The Neumann gap of a polyomino of 20 squares

· A B C D E · ·
· F G H I J K L
· M N O P · · ·
Q R S · T · · ·

With ∂ψ/∂n = 0 on the boundary of these 20 unit squares, the continuum −∇² has λ₁ = 0. Bound λ₂. How good are the upper bounds from its area and moments?

Bounds are rounded outwards (lower ones down, upper ones up). Widths and ratios come from the printed bounds.

Let m be the mean of ψ on a square. Over adjacent pairs, Σ(m − m′)² ≤ ∫|∇ψ|², and the variance within the squares is at most ∫|∇ψ|²/π². Adding the variances between and within them gives 1/λ₂ ≤ 1/a + 1/π², where a is the gap of the squares' graph Laplacian.

Dropping AF, BG, DI, EJ, MN, NO, OP and RS leaves a tree. Join every pair of squares by its path. By Cauchy–Schwarz, 20/a is at most the largest total length of the paths through one link.

link | smaller side | sizes | each side's summed distances to it | total length
GH | FGMNQRS | 7, 13 | 13, 27 | 7×13 + 13×13 + 7×27 = 449
HI | IJKLPT | 6, 14 | 9, 32 | 6×14 + 14×9 + 6×32 = 402
CH | ABCDE | 5, 15 | 6, 36 | 5×15 + 15×6 + 5×36 = 345
FG | FMQR | 4, 16 | 6, 43 | 4×16 + 16×6 + 4×43 = 332
FM | MQR | 3, 17 | 3, 59 | 3×17 + 17×3 + 3×59 = 279
IJ | JKL | 3, 17 | 3, 49 | 3×17 + 17×3 + 3×49 = 249
MR | QR | 2, 18 | 1, 76 | 2×18 + 18×1 + 2×76 = 206
JK | KL | 2, 18 | 1, 66 | 2×18 + 18×1 + 2×66 = 186
BC | AB | 2, 18 | 1, 54 | 2×18 + 18×1 + 2×54 = 162
CD | DE | 2, 18 | 1, 54 | 2×18 + 18×1 + 2×54 = 162
IP | PT | 2, 18 | 1, 52 | 2×18 + 18×1 + 2×52 = 158
GN | NS | 2, 18 | 1, 50 | 2×18 + 18×1 + 2×50 = 154
QR | Q | 1, 19 | 0, 94 | 19 + 94 = 113
KL | L | 1, 19 | 0, 84 | 19 + 84 = 103
AB | A | 1, 19 | 0, 72 | 19 + 72 = 91
DE | E | 1, 19 | 0, 72 | 19 + 72 = 91
PT | T | 1, 19 | 0, 70 | 19 + 70 = 89
NS | S | 1, 19 | 0, 68 | 19 + 68 = 87
HO | O | 1, 19 | 0, 46 | 19 + 46 = 65

So a ≥ 20/449 and λ₂ ≥ 0.0443. The full Laplacian has the diagonal (2, 3, 3, 3, 2, 3, 4, 4, 4, 3, 2, 1, 3, 4, 3, 3, 1, 3, 2, 1). With 0.175 taken off it, the pivots are 1.83, 2.28, 2.39, 2.41, 1.41, 2.12, 2.49, 2.63, 2.64, 1.38, 1.10, −0.084, 2.26, 2.86, 2.45, 3.36, 0.825, 1.05, 0.031, 0.168. Only L's is negative, so a > 0.175 and λ₂ ≥ 0.171. From above, try a bilinear ψ with these corner values:

  ·  −6  −5  −2   3   8  10   ·   ·
  ·  −7  −6  −2   2   8  13  20  22
  ·  −8  −7  −4   1   6  14  20  22
−13 −11  −9  −6   1   2   ·   ·   ·
−13 −12 −10  −9   2   1   ·   ·   ·

Summed from A to T, ∫|∇ψ|² = (12 + 76 + 124 + 184 + 96 + 12 + 88 + 136 + 196 + 264 + 256 + 24 + 52 + 78 + 226 + 94 + 16 + 30 + 52 + 4)/6 = 1010/3, ∫ψ² = (1302 + 544 + 64 + 1084 + 3468 + 1770 + 856 + 88 + 748 + 3912 + 10228 + 15888 + 2782 + 1560 + 256 + 268 + 5410 + 3984 + 2626 + 82)/36 = 14230/9 and ∫ψ = 3/4. Without its mean, ψ gives λ₂ ≤ 0.213. On triangles of diameter h, Crouzeix–Raviart elements with Liu's correction, and conforming linear ones, give these lower and upper bounds:

h | edges | lower | upper | width/upper | time
1 | 133 | 0.184 | 0.213 | 14% | 10 ms
1/2 | 506 | 0.192 | 0.203 | 5.4% | 30 ms
1/4 | 1972 | 0.1953 | 0.1995 | 2.1% | 50 ms
1/8 | 7784 | 0.1965 | 0.1982 | 0.86% | 0.4 s (also bounding λ₃ to λ₆)

From the picture's lower left corner, the centroid is (7/2, 43/20), the variances of x and y are 203/60 and 1453/1200, and their covariance is 3/5. So 4x + y, less its mean, gives λ₂ ≤ 0.283, which is 1.4 times the table's 0.1982. The disc of equal area (Szegő–Weinberger) gives 1.8412²π/20 ≤ 0.533, or 2.7 times.